Ising model on the checkerboard lattice, with J₁, J₂, J₂′, J₃, J₅ and J₅′

The infinite checkerboard lattice consists of the integer points (x, y) with x + y odd, with metric R² = x² + y². Only symmetries that also keep the grid of points with x and y both even count. Each site has a spin σ = ±1, and H = Σ J σᵢσⱼ, counting each pair once, with couplings labelled by symmetry class.

class | R² | example | pairs per site
1 | 2 | (1,0) to (0,1) | 2
2 | 4 | (−1,0) to (1,0) | 1
2′ | 4 | (0,1) to (2,1) | 1
3 | 8 | (−1,0) to (1,2) | 2
5 | 16 | (−3,0) to (1,0) | 1
5′ | 16 | (0,1) to (4,1) | 1

Bound the ground-state energy per site, E₀, for (J₁, J₂, J₂′, J₃, J₅, J₅′) = (3, −1, −1, 1, 1, 1), (−12, 6, 3, 3, 2, 5), (5, 4, 4, 1, −1, −1) and (8, 1, 4, 3, −3, 1).

With spatial averages C = ⟨σᵢσⱼ⟩, the energy per site is E = 2J₁C₁ + J₂C₂ + J₂′C₂′ + 2J₃C₃ + J₅C₅ + J₅′C₅′. An inequality that holds in every state of a small cluster can be averaged over all the cluster's symmetry images. That makes it a linear constraint on these moments in any configuration, periodic or not. Below, a, b, c, … are the values on a cluster's sites, in order, and brackets give the classes of their pairs. Each step adds a constraint that the last optimum violates, and minimizes E again. The steps were picked from a wider search, with the final certificate known.

For (3, −1, −1, 1, 1, 1), E = 6C₁ − C₂ − C₂′ + 2C₃ + C₅ + C₅′. Term by term, E ≥ −12 at the moments (C₁, C₂, C₂′, C₃, C₅, C₅′) = (−1, 1, 1, −1, −1, −1).
On the straight row a (0,−1), b (1,0), c (2,1) [ab, bc in class 1; ac in 3], ⟨(a+b+c)²⟩ = 3 + 4C₁ + 2C₃ ≥ 1, as the sum is odd, so L₁ = 1 + 2C₁ + C₃ ≥ 0. It was −2 at the last optimum; now linear programming gives E ≥ −8 at (−1, 1, 1, 1, −1, −1).
On the straight row a (−1,0), b (1,0), c (3,0) [ab, bc in 2; ac in 5], (a−b+c)² ≥ 1 gives L₂ = 1 − 2C₂ + C₅ ≥ 0. It was −2; now E ≥ −7 at (−1, 0, 1, 1, −1, −1).
On (−2,1), (0,1), (2,1) [ab, bc in 2′; ac in 5′], (a−b+c)² ≥ 1 gives L₃ = 1 − 2C₂′ + C₅′ ≥ 0. It was −2; now E ≥ −6 at (−1, 0, 0, 1, −1, −1).
On (1,0), (0,1), (2,1) [ab, ac in 1; bc in 2′], (a+b+c)² ≥ 1 gives L₄ = 1 + 2C₁ + C₂′ ≥ 0. It was −1; now E ≥ −5 at (−1, 0, 1, 1, −1, 1).
The certificate is E + 5 = 2L₁ + (1/2)L₂ + L₃ + L₄ + (1/2)(1 + C₅), in which no term is negative. From above, a search of periodic cells suggests σ = −1 only where 3x + y ≡ 1, 3 mod 8 (8-site cell). Per cell 12 of 16, 4 of 8, 4 of 8, 8 of 16, 8 of 8 and 8 of 8 pairs are antiparallel, and the moments are (−1/2, 0, 0, 0, −1, −1), so E₀ = −5.
Relative to the ordering energy (a uniformly random configuration’s energy minus this one’s), 5, the gap went 140%, 60%, 40%, 20%, 0, and dropping one constraint reopens it to 80% (L₁), 20% (L₂), 40% (L₃) or 20% (L₄). The simpler choice of σ = −1 only where x ≡ 1 mod 2 (2-site cell) has moments (−1, 1, 1, 1, 1, 1), so the certificate's nonzero term is 1 + C₅ = 2, and it lies (1/2)·2 = 1 above the lower bound.

For (−12, 6, 3, 3, 2, 5), E = −24C₁ + 6C₂ + 3C₂′ + 6C₃ + 2C₅ + 5C₅′. With L₁ to L₄, E ≥ −46 at (1, −1, −1, −1, −1, −1).
On (−1,0), (1,0), (0,1) [ac, bc in 1; ab in 2], (a+b−c)² ≥ 1 gives L₅ = 1 − 2C₁ + C₂ ≥ 0. It was −2; now E ≥ −30 at (1, 1, −1, −1, 1, −1).
On the sites of L₄, (b+c−a)² ≥ 1 gives L₆ = 1 − 2C₁ + C₂′ ≥ 0. It was −2; now E ≥ −25 at (1/2, 0, 0, −1, −1, −1).
On (0,−1), (−2,1), (2,1) [ab, ac in 3; bc in 5′], (a+b+c)² ≥ 1 gives L₇ = 1 + 2C₃ + C₅′ ≥ 0. It was −2; now E ≥ −19 at (1/2, 0, 0, 0, −1, −1).
The certificate is E + 19 = (3/2)L₂ + 9L₅ + 3L₆ + 3L₇ + (1/2)(1 + C₅) + 2(1 + C₅′). Take σ = −1 only where x − y ≡ 1, 3 mod 8 (8-site cell). Per cell 4 of 16, 4 of 8, 4 of 8, 8 of 16, 8 of 8 and 8 of 8 pairs are antiparallel, which matches the optimum, so E₀ = −19.
Relative to the ordering energy, 19, the gap went 142%, 58%, 32%, 0, and dropping one constraint reopens it to 58% (L₅), 26% (L₆) or 32% (L₇). Dropping just L₂ costs nothing. For general couplings the multipliers are (−J₁ − J₂ − J₂′)/2 on L₂, −J₁ − J₂′ on L₅, J₂′ on L₆, J₃ on L₇, (J₁ + J₂ + J₂′ + 2J₅)/2 on (1 + C₅) and J₅′ − J₃ on (1 + C₅′). Varying J₂ alone, the proof holds for 5 ≤ J₂ ≤ 9.

For (5, 4, 4, 1, −1, −1), E = 10C₁ + 4C₂ + 4C₂′ + 2C₃ − C₅ − C₅′. With L₁ to L₇, E ≥ −12 at (0, −1, −1, −1, 1, 1).
On (−1,0), (1,0), (1,2) [ab in 2; bc in 2′; ac in 3], (a+b+c)² ≥ 1 gives L₈ = 1 + C₂ + C₂′ + C₃ ≥ 0. It was −2; now E ≥ −11 at (−1/2, −1, 0, 0, 1, 1).
On the sites of L₅, (a+b+c)² ≥ 1 gives L₉ = 1 + 2C₁ + C₂ ≥ 0. It was −1; now E ≥ −26/3 at (−1/3, −1/3, −1/3, −1/3, 1, 1).
On the centred square a (0,−1), b (2,−1), c (1,0), d (0,1), e (2,1) [ac, bc, cd, ce in 1; ad, be in 2; ab, de in 2′; ae, bd in 3], ⟨(a+b+c+d+e)²⟩ = 5 + 8C₁ + 4C₂ + 4C₂′ + 4C₃ ≥ 1, so L₁₀ = 1 + 2C₁ + C₂ + C₂′ + C₃ ≥ 0. It was −2/3; now E ≥ −8 at (0, −1, −1, 1, 1, 1).
The certificate is E + 8 = L₄ + L₉ + 3L₁₀ + (1 − C₃) + (1 − C₅) + (1 − C₅′). Take σ = −1 only where x + y ≡ 1 mod 4 (4-site √2×√2 cell). Per cell 4 of 8, 4 of 4, 4 of 4, 0 of 8, 0 of 4 and 0 of 4 pairs are antiparallel, which matches the optimum, so E₀ = −8.
Relative to the ordering energy, 8, the gap went 50%, 38%, 8.3%, 0, and dropping one constraint reopens it to 25% (L₄), 25% (L₉) or 8.3% (L₁₀). For general couplings the multipliers are J₁ − J₂ on L₄, J₁ − J₂′ on L₉, J₂ + J₂′ − J₁ on L₁₀, J₂ + J₂′ − J₁ − 2J₃ on (1 − C₃), −J₅ on (1 − C₅) and −J₅′ on (1 − C₅′). Varying J₂′ alone, the proof holds for 3 ≤ J₂′ ≤ 5.

For (8, 1, 4, 3, −3, 1), E = 16C₁ + C₂ + 4C₂′ + 6C₃ − 3C₅ + C₅′. With L₁ to L₁₀, E ≥ −12 at (−1/2, 0, 0, 0, 1, −1).
On the parallelogram a (3,0), b (−1,0), c (0,1), d (4,1) [bc, da in 1; ab in 5; cd in 5′], one of a = b, b ≠ c, c ≠ d, d ≠ a must fail. Their failure rates obey (1 − C₅)/2 + 2(1 + C₁)/2 + (1 + C₅′)/2 ≥ 1, or L₁₁ = 2 + 2C₁ − C₅ + C₅′ ≥ 0. It was −1; now E ≥ −35/3 at (−1/3, 1/3, −1/3, −1/3, 1, −1/3).
On a (1,−2), b (−1,0), c (1,0), d (3,0), e (0,1), f (1,2) [be, ce, ef in 1; bc, cd in 2; ac, cf in 2′; ab, ad, bf, df in 3; ae, de in a further class 4, with R² = 10; bd in 5; af in 5′], ⟨(a+2b+c−d+e+f)²⟩ = 9 + 8C₁ + 2C₂ + 4C₂′ + 4C₃ − 4C₅ + 2C₅′ ≥ 1, so L₁₂ = 4 + 4C₁ + C₂ + 2C₂′ + 2C₃ − 2C₅ + C₅′ ≥ 0. It was −2/3; now E ≥ −11 at (−1/2, 0, 0, 0, 1, 0).
The certificate is E + 11 = 4L₁ + 2L₄ + L₁₂ + (1 − C₅). Take σ = −1 only at (1,0), (3,0), (0,1), (0,3), with periods (4,0), (0,4) (8-site 2×2 cell). Per cell 8 of 16, 0 of 8, 8 of 8, 16 of 16, 0 of 8 and 0 of 8 pairs are antiparallel, and the moments are (0, 1, −1, −1, 1, 1), so E₀ = −11.
Relative to the ordering energy, 11, the gap went 9.1%, 6.1%, 0, and dropping one constraint reopens it to 73% (L₁), 36% (L₄) or 6.1% (L₁₂). The simpler choice of σ = −1 only where x ≡ 1 mod 2 (2-site cell) has moments (−1, 1, 1, 1, 1, 1), so the certificate's nonzero term is L₁₂ = 4, and it lies 4 above the lower bound.

The searches whose results were kept took 0.3 s.